An infinite doubly bridged ribbon of ZnBr₂, with a cell of 6.9 bohr and model ions

The chain runs along x with period a = 6.9 bohr, and each cell holds Zn at (0, 0, 0) and Br at ±(1/2, 3.3, 0), given as (x/a, y, z) with y and z in bohr. The atoms are clamped model ions, with Z = 2, r_c = 0.9 for Zn, and Z = 7, r_c = 0.8 for Br. They repel as point charges, and attract an electron by −Z[erf(2r/r_c + 2) + erf(2r/r_c − 2)]/2r. Electrons, N = 16 per cell, move in all of three-dimensional space with kinetic energy p²/2 and repulsion 1/r (atomic units). Bound the ground-state energy per cell, e, in the limit of long periodic supercells.

Bounds are rounded outwards (lower ones down, upper ones up). Gaps and percentages come from the printed numbers.

From below. Replace the repulsion by erf(r/s)/r with s = 1.4, which is smaller and has a positive Fourier transform. Its energy then lies above its tangent at any reference charge (Onsager). Neutralize each ion by Gaussian clouds ∝ exp(−r²/w²), with the charges Zn 2 (w = 2.7); Br 7 (w = 1.6). The electrons become independent, and a cloud of charge q adds q erf(r/√(w² + s²))/r to its ion's potential, which makes it short-ranged:

r | 0.4 | 0.8 | 2 | 3 | 4
Zn | 0.45 | −0.22 | −0.35 | −0.11 | −0.031
Br | 2.3 | −0.83 | −0.64 | −0.11 | −0.014

The constants per cell are −N/(s√π) = −6.448 for the electrons' self-energy, −21.334 for the clouds', and 0.596 from the leftover repulsions Σqq′ erfc(d/√(w² + w′² + s²))/d between sites at distance d. They come from these pairs, at unrounded d:

pair | d | number per cell | energy
Zn–Br | 4.774 | 4 | 0.580
Br–Br | 6.600 | 1 | 0.003
Zn–Zn | 6.900 | 1 | 0.010
Br–Br | 6.900 | 2 | 0.003
others | – | – | 4×10⁻⁵

Neumann walls can only lower the levels, so cut space at a centred tube of cross-section 16 × 11. Outside it the potential exceeds −0.0046, so nothing there lies below the Fermi level, −0.161. Each screened ion's potential is negative from the walls on, so adding its mirror images lowers the potential inside and makes it periodic. Those bands are certified with 4493 cosine and plane waves, where a Schur complement for the others costs 0.011, and on 16 k-points, where concavity in k costs 0.0065. With both allowances they sum to at least −5.162, and the occupied ones, with all but the farthest waves' part of that complement, are:

band | parity | near k = 0 | sampled range | electrons | energy
1 | even in y, even in z | −0.694 | −0.694 to −0.685 | 2 | −1.378
2 | odd in y, even in z | −0.685 | −0.685 to −0.677 | 2 | −1.362
3 | even in y, even in z | −0.264 | −0.279 to −0.261 | 2 | −0.535
4 | odd in y, even in z | −0.181 | −0.235 to −0.180 | 2 | −0.409
5 | even in y, even in z | −0.176 | −0.227 to −0.176 | 2 | −0.420
6 | even in y, odd in z | −0.193 | −0.193 to −0.175 | 2 | −0.368
7 | odd in y, odd in z | −0.177 | −0.177 to −0.164 | 2 | −0.342
8 | odd in y, even in z | −0.161 | −0.177 to −0.161 | 2 | −0.340
The energies total −5.154. Concavity, the farthest waves and rounding take off another 0.008.

From above. Take Bloch orbitals that vanish on the walls (3972 waves, periodic parts frozen around each of 6 k-points). Confining the electric field to the tube can only raise its energy (Thomson), which bounds the electrostatics by an Ewald sum over mirror images, whose cores only repel. The freezing damps exchange at separation r by no more than a factor 1 − (r/22)², and what lies beyond is negative and dropped.

trial state | kinetic | ions and Hartree ≤ | exchange ≤ | e ≤ | time
unpolarized | 8.962 | −31.340 | −5.104 | −27.48 | 10 s

The lower bound depends on the clouds as follows, each with its own s. The sums list the three constants in the order above, and gaps are relative to the trial state's exchange energy.

clouds | s | constants + bands | e ≥ | gap to −27.48, over 5.104 | time
points (w = 0) | 2.2 | −4.103 − 26.158 + 0.025 − 5.541 | −35.78 | 163% | 8 s
Zn 2 (w = 2.7); Br 7 (w = 1.6) | 1.4 | −6.448 − 21.334 + 0.596 − 5.162 | −32.35 | 95% | 8 s
Zn 1 (w = 2.7) + 1 (w = 2.8); Br 7 (w = 1.6) | 1.4 | −6.448 − 21.325 + 0.629 − 5.203 | −32.35 | 95% | 8 s

At fixed clouds, s trades two losses, measured here in the best trial state: the dropped repulsion erfc(r/s)/r, mirror images included, and the energy of the density's fluctuations about its mean.

s | dropped repulsion | fluctuations | constants + bands | e ≥
0.63 | 0.429 | 9.60 | −14.329 − 24.123 + 0.417 − 1.224 | −39.26
0.98 | 1.03 | 4.89 | −9.211 − 22.995 + 0.479 − 2.172 | −33.90
1.4 | 2.07 | 2.63 | −6.448 − 21.334 + 0.596 − 5.162 | −32.35
1.8 | 3.28 | 1.63 | −5.015 − 19.657 + 0.759 − 8.960 | −32.88
2.1 | 4.27 | 1.19 | −4.299 − 18.428 + 0.921 − 11.991 | −33.80

The walls can also be moved in. The spreads are the electrons' uncertified rms y and z.

tube | potential outside ≥ | e ≥ (Neumann) | spread | e ≤ (Dirichlet) | spread
12 × 7 | −0.19 | −32.85 | some at the floor | −26.87 | 3.24, 1.14
14 × 9 | −0.027 | −32.42 | 3.41, 1.28 | −27.39 | 3.32, 1.23
16 × 11 | −0.0046 | −32.35 | 3.38, 1.26 | −27.48 | 3.35, 1.26

So −32.35 ≤ e ≤ −27.48, a gap of 0.304 per electron. Per cell it is 95% of the trial exchange energy and 18% of the upper bound's size. Narrowing the tube to 12 × 7 costs 0.50 below and 0.61 above, and there the proved floor outside, which is not sharp, limits the Fermi level. At s = 1.4 the two losses make up 42.5% and 54.0% of the gap, and the band sum's allowances 0.4%, which leaves 3.1% for the rest.